Second-order bounds on the number of promoted electrons in SiH₂F⁻

SiH₂F⁻ has the mirror plane yz, with z pointing from Si to F and the SiH₂ bisector tilted by ω from −z towards +y. It has Si–H = 1.58 Å, Si–F = 1.72 Å, ∠HSiH = 90° and ω = 78°. Ĥ is the Coulomb Hamiltonian of 14 electrons (12 more are frozen) in 10 orbitals: 6a′² 7a′² 8a′² 2a″² 9a′² 3a″² 10a′² of Hartree–Fock (RHF) in aug-cc-pVDZ, and the 3 virtual combinations closest to the STO-3G space. Its rounded integrals define a finite-basis problem, not the continuum one. Energies are in Eh, with totals counted from E(RHF) = −389.571 Eh. The Fock levels are 6a′ −1.330 (93% on F), 7a′ −0.509 (57% on F), 8a′ −0.417 (91% on F), 2a″ −0.415 (93% on F), 9a′ −0.358, 3a″ −0.213 (69% on H), 10a′ −0.080 (81% on Si), 11a′ 0.585 (84% on Si), 4a″ 0.612 (68% on Si) and 12a′ 0.722 (60% on Si). Percentages are uncertified weights of orbitals on sets of like atoms and, below, of vectors in excitations i → a of the RHF determinant (only the largest are listed).

ψ is the lowest of 2528 ¹A′ states (in Cs), and A is the number of promoted electrons, the total occupation of the orbitals that RHF leaves empty. Operators are projected on these states. Enclose ⟨A⟩ in ψ with a width quadratic in the error of the trial states φ: the normalized Møller–Plesset wavefunctions through a given order. A sharp floor under the second level may be used. Bounds are rounded outwards. Widths are taken from the printed bounds; other table entries, intermediate steps and diagnostics use unrounded values.

As exceptions, shares of the width and ratios quoted in the text come from the printed numbers. The bound s on the sine of φ's angle to ψ is rounded up.

The one-electron matrix of A has the rounded eigenvalues 0 (×7), 1 (×3). Filling the unrounded ones from either end with 7 pairs gives A₋ = 0 ≤ A ≤ A₊ = 6. The second ¹A′ level (93% 10a′ → 11a′), rounded down, is β = 0.347. A verified Cholesky factorization of Ĥ − β plus a rank-one term proves that only ψ lies below it (this step needs the whole matrix, and is not timed below). Let E and a be the means in φ, r = (Ĥ − E)φ, σ = ‖r‖ and f = (A − a)φ. By Temple and Eckart, the sine of φ's angle to ψ is at most s = σ/√(σ² + (β − E)²).

For x ⊥ φ, subtracting [Ĥ, |x⟩⟨φ| − |φ⟩⟨x|] from A leaves ⟨A⟩ unchanged since ψ is an eigenstate (the hypervirial theorem). In φ, the mean becomes a′ = a − 2⟨r, x⟩ and the spread ρ = ‖f − Kx‖, where K is Ĥ − E projected off φ. Splitting ψ along and across φ then puts ⟨A⟩ between a′ ∓ 2sρ + s²(A∓ − a′ ∓ 2σ‖x‖), and solving Kx ≈ f removes the term linear in s.

Order 3 has E = −0.0366 and σ = 0.01407, so s = 0.01407/√(0.01407² + 0.3836²) ≈ 0.0367. It has a = 0.05209, ‖f‖ = 0.3199 and ⟨r, f⟩ = −0.00215. On f, K has mean 1.3318 and root mean square 1.4023, so the best multiple is x = (1.3318/1.4023²) f = 0.677 f, with ρ = 0.3199×√(1 − (1.3318/1.4023)²) ≈ 0.100. With x minimizing ρ among m vectors f, Kf, …:
m | ms | ρ | ‖x‖ | a′ | 2sρ | lower | upper
0 | – | 0.320 | 0 | 0.05209 | 0.0235 | 0.028 | 0.084
1 | 12 | 0.100 | 0.217 | 0.05500 | 0.00734 | 0.047 | 0.071
2 | 24 | 0.0551 | 0.246 | 0.05570 | 0.00404 | 0.051 | 0.068
4 | 40 | 0.0250 | 0.262 | 0.05594 | 0.00183 | 0.054 | 0.066
8 | 61 | 0.00548 | 0.270 | 0.05609 | 0.000401 | 0.0556 | 0.0645
16 | 92 | 0.000302 | 0.271 | 0.05611 | 2.21×10⁻⁵ | 0.0560 | 0.0642
32 | 160 | 1.30×10⁻⁶ | 0.271 | 0.05611 | 9.49×10⁻⁸ | 0.0560 | 0.0642

At m = 8 the bounds are 0.05609 − 0.000401 − 0.00134×(0.056 + 0.0076) and 0.05609 + 0.000401 + 0.00134×(5.944 + 0.0076). The two terms in ρ are then 9.0% of the width, against 84% at m = 0. The last x is 13% 3a″ 10a′ → 4a″ 12a′, 13% 3a″² → 4a″² and 10% 10a′² → 4a″², and its largest contributions to a′ − a are 0.00052 (3a″ 10a′ → 4a″ 12a′), 0.00047 (3a″² → 4a″²) and 0.00044 (9a′ 3a″ → 4a″ 12a′).

Diagonalization gives 0.0563, from which these errors are counted. Each row uses the first m within 15% of its best width, and the last column divides its width by 0.0563, the distance from RHF's 0 to the uncertified true 0.0563 (A₋ or A₊ marks a bound no better than that):
φ | dimension | σ | s | error of a | of the last a′ | width at m = 0 | m used | lower | upper | relative width
RHF | 1 | 0.229 | 0.551 | −0.056 | −0.056 | 1.9 | 0 | A₋ | 1.9 | 34
order 1 | 136 | 0.0749 | 0.194 | −0.029 | −0.0069 | 0.35 | 2 | 0.02 | 0.29 | 4.8
order 2 | 1528 | 0.0297 | 0.0773 | −0.012 | −0.0010 | 0.13 | 8 | 0.054 | 0.092 | 0.67
order 3 | 2528 | 0.0141 | 0.0367 | −0.0042 | −0.00017 | 0.056 | 8 | 0.0556 | 0.0645 | 0.16
order 4 | 2528 | 0.00865 | 0.0226 | −0.0015 | −3.0×10⁻⁵ | 0.034 | 16 | 0.0562 | 0.0593 | 0.055
order 6 | 2528 | 0.00680 | 0.0178 | −0.00019 | −3.1×10⁻⁶ | 0.026 | 16 | 0.0562 | 0.0582 | 0.036
order 8 | 2528 | 0.00772 | 0.0202 | −2.5×10⁻⁵ | −2.6×10⁻⁶ | 0.031 | 16 | 0.0562 | 0.0587 | 0.044

For RHF the commutator gains less than 15%. From order 1 to order 6, s falls 11-fold, the plain width 13-fold and the corrected one 140-fold. Every other configuration has A ≥ 1, so the RHF determinant has a weight of at least 0.9418 in ψ. The largest changes of occupation from RHF are 3a″ −0.019, 10a′ −0.013, 11a′ +0.015, 4a″ +0.022 and 12a′ +0.020 (uncertified).

Changing Si–F from 1.72 Å, with new orbitals, order 6 gives:
Si–F | RHF | range | s | m | ρ | a′ | lower | upper
1.50 Å | 0 | [0, 6] | 0.011 | 16 | 0.00022 | 0.04908 | 0.04907 | 0.04978
2.00 Å | 0 | [0, 6] | 0.027 | 16 | 0.00047 | 0.0633 | 0.0632 | 0.0676
2.30 Å | 0 | [0, 6] | 0.034 | 16 | 0.0011 | 0.0670 | 0.0668 | 0.0736
2.80 Å | 0 | [0, 6] | 0.031 | 16 | 0.0026 | 0.0722 | 0.0720 | 0.0778

So ⟨A⟩ rises at each step up to 2.00 Å.